Stability against breakup of charges (+2, +2, −1, −1, −2) of masses (1, 1, 1, 1, 1)

Five point charges move in continuous three-dimensional space, with H = Σ pᵢ²/2mᵢ + Σᵢ<ⱼ qᵢqⱼ/rᵢⱼ and ħ = 1. Particles 1 to 5 have charges +2, +2, −1, −1, −2 and masses 1, 1, 1, 1, 1. E is the bottom of the spectrum, at zero total momentum, with identical particles symmetric in space. Labels such as 13 name groups of particles. Is there a bound state, and by how much?

All bounds are rounded outwards (lower ones down, upper ones up), with T and the required −V rounded up. Percentages come from the printed numbers and, except the first trial function's, are rounded down.

By the HVZ theorem the continuum starts at the lowest breakup into two fragments. A trial energy proves binding only against lower bounds on those. A fragment with no attraction counts as 0, and a pair with attraction −g/r and ν = 1/mᵢ + 1/mⱼ has −g²/(2ν). Triples are bounded below by a verified local energy (Barta) or by their pairs, and quadruples by a splitting into triples. Upper bounds come from Gaussians or from their own breakups. Rounded outwards:
13, 14, 23, 24: g = 2, ν = 2, energy −1
15, 25: g = 4, ν = 2, energy −4
123, 124: [−1.0015, −1.0000], not shown to be below its pair 13
125: [−4.2208, −4.1920], at least 4.8% below its pair 15
134, 234: [−1.4776, −1.4709], at least 47% below its pair 13
135, 145, 235, 245: [−4.0074, −4.0000], not shown to be below its pair 15
1234: [−2.1605, −2.0000]
1235, 1245: [−5.7363, −5.2437]
1345, 2345: [−4.0063, −4.0000]

The breakups, up to symmetry, are:
fragments | their charges | energy
134 + 25 | 0, 0 | [−5.4776, −5.4709]
1235 + 4 | +1, −1 | [−5.7363, −5.2437]
135 + 24 | −1, +1 | [−5.0074, −5.0000]
125 + 34 | +2, −2 | [−4.2208, −4.1920]
1345 + 2 | −2, +2 | [−4.0063, −4.0000]
1234 + 5 | +2, −2 | [−2.1605, −2.0000]
123 + 45 | +3, −3 | [−1.0015, −1.0000]
345 + 12 | −4, +4 | 0
The threshold is in [−5.7363, −5.4709]. If the lowest breakup has oppositely charged fragments, their 1/r tail binds them. So it's enough to get below the breakups whose fragments aren't oppositely charged, which lie at or above −5.4776 (134 + 25).

A first trial function is exp(−Σ aᵢⱼrᵢⱼ²), with a₁₃ = a₁₄ = a₂₃ = a₂₄ = 0.090, a₁₅ = a₂₅ = 0.49 and the rest zero. Its kinetic energy is (3/2)Σaν ≈ (3/2)(4 × 0.090 × 2 + 2 × 0.49 × 2) ≈ 4.02. Each ⟨1/r⟩ is √(8/(πΩ)), where Ω is the pair's resistance in a network of conductances aᵢⱼ: Ω₁₂ = 2.985, Ω₁₃ = Ω₁₄ = Ω₂₃ = Ω₂₄ = 6.302, Ω₁₅ = Ω₂₅ = 1.767, Ω₃₄ = 11.11, Ω₃₅ = Ω₄₅ = 6.576. The potential energy is 4 × 0.9236 − 8 × 0.6357 − 8 × 1.200 + 0.4788 + 4 × 0.6223 ≈ −8.02. The total, about −4.00, is 30% short of −5.7363.

Sums of such Gaussians, symmetrized and with every aᵢⱼ locally optimized as a random search adds terms, under a growing cap on their widths, give in ball arithmetic the upper bounds U. Margins are relative, and rounded down.
Gaussians | U | margin below −5.7363 | below −5.4709 (no proof) | seconds
1 | −4.81 | −16.2% | −12.1% | 0.04
4 | −5.49 | −4.30% | 0.349% | 0.2
12 | −5.69 | −0.808% | 4.00% | 0.9
35 | −5.7432 | 0.120% | 4.97% | 3.2
100 | −5.7524 | 0.280% | 5.14% | 10
300 | −5.7538 | 0.305% | 5.17% | 58

U first passes −5.7363 with 35 Gaussians. The system is bound, by at least 0.0175. A separate splitting of H into triples gives E ≥ −6.954, so the binding energy is at most 1.49.

In the last trial state (⟨1/r⟩ is rounded so as to raise the energy, and ⟨r⟩ is uncertified):
pairs | qᵢqⱼ | ⟨1/r⟩ | ⟨r⟩ | ⟨r⟩ of the pair alone
12 | +4 | 0.74298 | 1.73 | –
13, 14, 23, 24 | −2 | 0.76360 | 1.93 | 1.50
15, 25 | −4 | 1.4336 | 1.19 | 0.750
34 | +1 | 0.53344 | 2.44 | –
35, 45 | +2 | 0.64116 | 2.07 | –
Its potential energy is thus V ≤ −11.507, and its kinetic energy is found to be T ≤ 1.4051/m₁ + 1.4051/m₂ + 0.42009/m₃ + 0.42009/m₄ + 2.1038/m₅. For other masses the same state, best dilated, gives E ≤ −V²/(4T). That proves binding if it's below each breakup whose fragments don't have opposite charges, since a 1/r tail binds any that do. For a fragment of three or more, lighter particles keep the lower bound, and ones f times as heavy at worst multiply it by f. For example:
change | T | E ≤ | those breakups ≥ | verdict
m₁ × 0.8 | 6.1055 | −5.421 | −5.478 (134 + 25) | undecided
m₁ × 1.25 | 5.4732 | −6.048 | −5.923 (15 + 234) | bound
m₃ × 0.8 | 5.8593 | −5.649 | −5.478 (134 + 25) | bound
m₃ × 1.25 | 5.6702 | −5.838 | −5.847 (134 + 25) | undecided
m₅ × 0.8 | 6.2802 | −5.270 | −5.034 (134 + 25) | bound
m₅ × 1.25 | 5.3335 | −6.206 | −5.923 (134 + 25) | bound
m₁ and m₂ × 0.8 | 6.4568 | −5.126 | −5.034 (134 + 25) | bound
m₁ and m₂ × 1.25 | 5.1922 | −6.375 | −6.292 (134 + 25) | bound
m₃ and m₄ × 0.8 | 5.9643 | −5.550 | −5.478 (134 + 25) | bound
m₃ and m₄ × 1.25 | 5.5862 | −5.925 | −5.847 (134 + 25) | bound
At the original masses it's enough that −V ≥ 11.491 > √(4 × 5.7542 × 5.7363). The repulsions add up to at most 6.070 and can only raise thresholds, so they could all be 0.26% stronger.